Gap of a frustration-free condensate with 4 modes

N bosons with annihilators a, b, c, d have the Hamiltonian H/N, where H = B₁†B₁ + B₂†B₂ + B₃†B₃ + 2B₄†B₄ + B₅†B₅ and
B₁ = a² − 4b²
B₂ = ac − ad
B₃ = ac − 2bd
B₄ = c² − d²
B₅ = cd − d²
Bound the least nonzero level Δ as N → ∞.

All bounds are rounded outwards (lower ones down, upper ones up). The percentage width comes from the printed bounds.

H is a sum of positive terms hᵢⱼ, one for each pair of particles. On monomials in the creation operators it acts by differentiation, and is an integer matrix. It conserves n(c) + n(d). Two particles: H = [[2,−8], [−8,32]] on a²,b²; H = [[2,−1,−2], [−1,1,0], [−2,0,4]] on ac,ad,bd; H = [[4,0,−4], [0,1,−2], [−4,−1,6]] on c²,cd,d²; and H = 0 on any other pair. So a pair term has norm 34.

Upper bounds. A condensate φ on which every B vanishes has zero energy. Move one boson to an eigenvector of the weighted sum of ∇B∇Bᵀ/|φ|². That state is an eigenstate of H/N up to an error of order 1/√N, so each nonzero eigenvalue x is at least Δ. A search for condensates with low x gave these examples. By amplitudes a:b:c:d,
2:−1:0:0 has [[16,32,0,0], [32,64,0,0], [0,0,8,0], [0,0,0,8]]/5, x(5x − 8)²(x − 16) = 0, so Δ ≤ 8/5.
0:0:1:1 has [[1,−2,0,0], [−2,4,0,0], [0,0,9,−9], [0,0,−9,9]]/2, x²(2x − 5)(x − 9) = 0, so Δ ≤ 5/2.
12:6:1:1 has [[577,−1154,12,−12], [−1154,2308,−24,24], [12,−24,297,−297], [−12,24,−297,297]]/182, x²(16562x² − 316589x + 856125) = 0, so Δ ≤ 3.261.
2:1:1:1 has [[17,−34,2,−2], [−34,68,−4,4], [2,−4,17,−17], [−2,4,−17,17]]/7, x²(49x² − 833x + 2850) = 0, so Δ ≤ 4.747.
2:1:2:2 has [[20,−40,4,−4], [−40,80,−8,8], [4,−8,44,−44], [−4,8,−44,44]]/13, x²(13x − 80)(13x − 108) = 0, so Δ ≤ 80/13.

Lower bounds. H² sums products of pair terms that coincide (≥ 0), share one particle (T) or are disjoint (R ≥ 0). If T + tR ≥ κH for n particles and some fixed t, averaging over the n-subsets of N particles gives T + tR(n − 3)/(N − 3) ≥ κH(N − 2)/(n − 2). For large N the left side is at most H², so Δ ≥ κ/(n − 2). For n = 3, κ is the least generalized eigenvalue away from the zero mode. On the classes of connected states on which H acts:
a³,ab²: H = [[6,−8], [−24,32]], T = [[24,−32], [−96,128]], κ = 4
a²b,b³: H = [[2,−24], [−8,96]], T = [[128,−1536], [−512,6144]], κ = 64
a²c,a²d,abc,abd,b²c,b²d: H = [[6,−2,0,−2,−8,0], [−2,4,0,0,0,−8], [0,0,2,−1,0,−4], [−4,0,−1,5,0,0], [−8,0,0,0,32,0], [0,−8,−2,0,0,40]], T = [[26,−14,2,−10,−32,16], [−14,12,16,2,16,−80], [4,32,4,−4,0,−144], [−20,4,−4,12,32,0], [−32,16,0,16,0,0], [16,−80,−72,0,0,544]], 11κ⁵ − 136κ⁴ − 1195κ³ + 7272κ² + 3872κ − 19520 = 0, κ = −8.536
ac²,acd,ad²,bc²,bcd,bd²: H = [[8,−1,−4,0,−2,0], [−2,4,−4,0,0,−4], [−4,−2,8,0,0,0], [0,0,0,4,0,−4], [−4,0,0,0,5,−2], [0,−2,0,−4,−1,14]], T = [[40,−5,−20,0,−14,8], [−10,20,−20,16,6,−48], [−20,−10,30,0,8,4], [0,8,0,0,0,−32], [−28,6,16,0,12,−24], [8,−24,4,−32,−12,128]], 52κ⁵ − 805κ⁴ + 2522κ³ + 7843κ² − 36316κ + 13440 = 0, κ = −3.383
c³,c²d,cd²,d³: H = [[12,0,−4,0], [0,6,−2,−12], [−12,−2,8,−6], [0,−4,−2,18]], T = [[96,0,−40,24], [0,50,2,−156], [−120,2,68,−90], [24,−52,−30,222]], 5κ³ − 122κ² + 881κ − 1792 = 0, κ = 3.447
That proves nothing.
For n = 4, t = 1, κ is the least generalized eigenvalue away from the zero mode. On the classes of connected states on which H acts:
a⁴,a²b²,b⁴: H = [[12,−8,0], [−48,34,−48], [0,−8,192]], T + R = [[120,−96,384], [−576,768,−9216], [384,−1536,30720]], κ² − 170κ + 1536 = 0, κ = 85 − √5689
a³b,ab³: H = [[6,−24], [−24,96]], T + R = [[408,−1632], [−1632,6528]], κ = 68
the 8 states connected to a³c: κ = −6.242
the 9 states connected to a²c²: κ = −3.638
the 8 states connected to ac³: κ = 0.3178
c⁴,c³d,c²d²,cd³,d⁴: H = [[24,0,−4,0,0], [0,15,−2,−12,0], [−24,−3,14,−6,−24], [0,−12,−4,21,−12], [0,0,−4,−3,36]], T + R = [[480,0,−112,24,96], [0,270,−12,−300,192], [−672,−18,320,−72,−888], [96,−300,−48,474,−504], [96,48,−148,−126,1104]], 26κ⁴ − 2133κ³ + 61608κ² − 733604κ + 2968656 = 0, κ = 8.621
That proves nothing.

Lower bounds on Δ as n grows. Knabe's version uses only the n-particle gap ε and the pair term's norm, and the other columns are κ/(n − 2):
n | largest matrix | gap ε of H ≥ | Knabe (ε − 34)/(n − 2) | t = 0 | t = 1 | t = 100 | seconds
3 | 6 | 1.986 | none | fails (≈ −8.5) | fails (≈ −8.5) | fails (≈ −8.5) | 0.02
4 | 9 | 3.873 | none | fails (≈ −3.5) | fails (≈ −3.1) | fails (≈ −0.39) | 0.03
5 | 12 | 5.666 | none | fails (≈ −1.8) | fails (≈ −1.2) | 1.19 | 0.04
7 | 20 | 9.057 | none | fails (≈ −0.37) | 0.290 | 1.528 | 0.08
10 | 36 | 13.94 | none | 0.356 | 0.935 | 1.568 | 0.1
15 | 72 | 21.98 | none | 0.782 | 1.23 | 1.582 | 0.3
25 | 182 | 38 | 4/23 | 1.08 | 1.40 | 1.5902 | 2

So 1.5902 ≤ Δ ≤ 8/5, a width of 0.61% of the upper bound. A worst state (uncertified) at n = 25, t = 100 has mean composition 77:19:3:1%, against 80:20:0:0% for the best condensate above.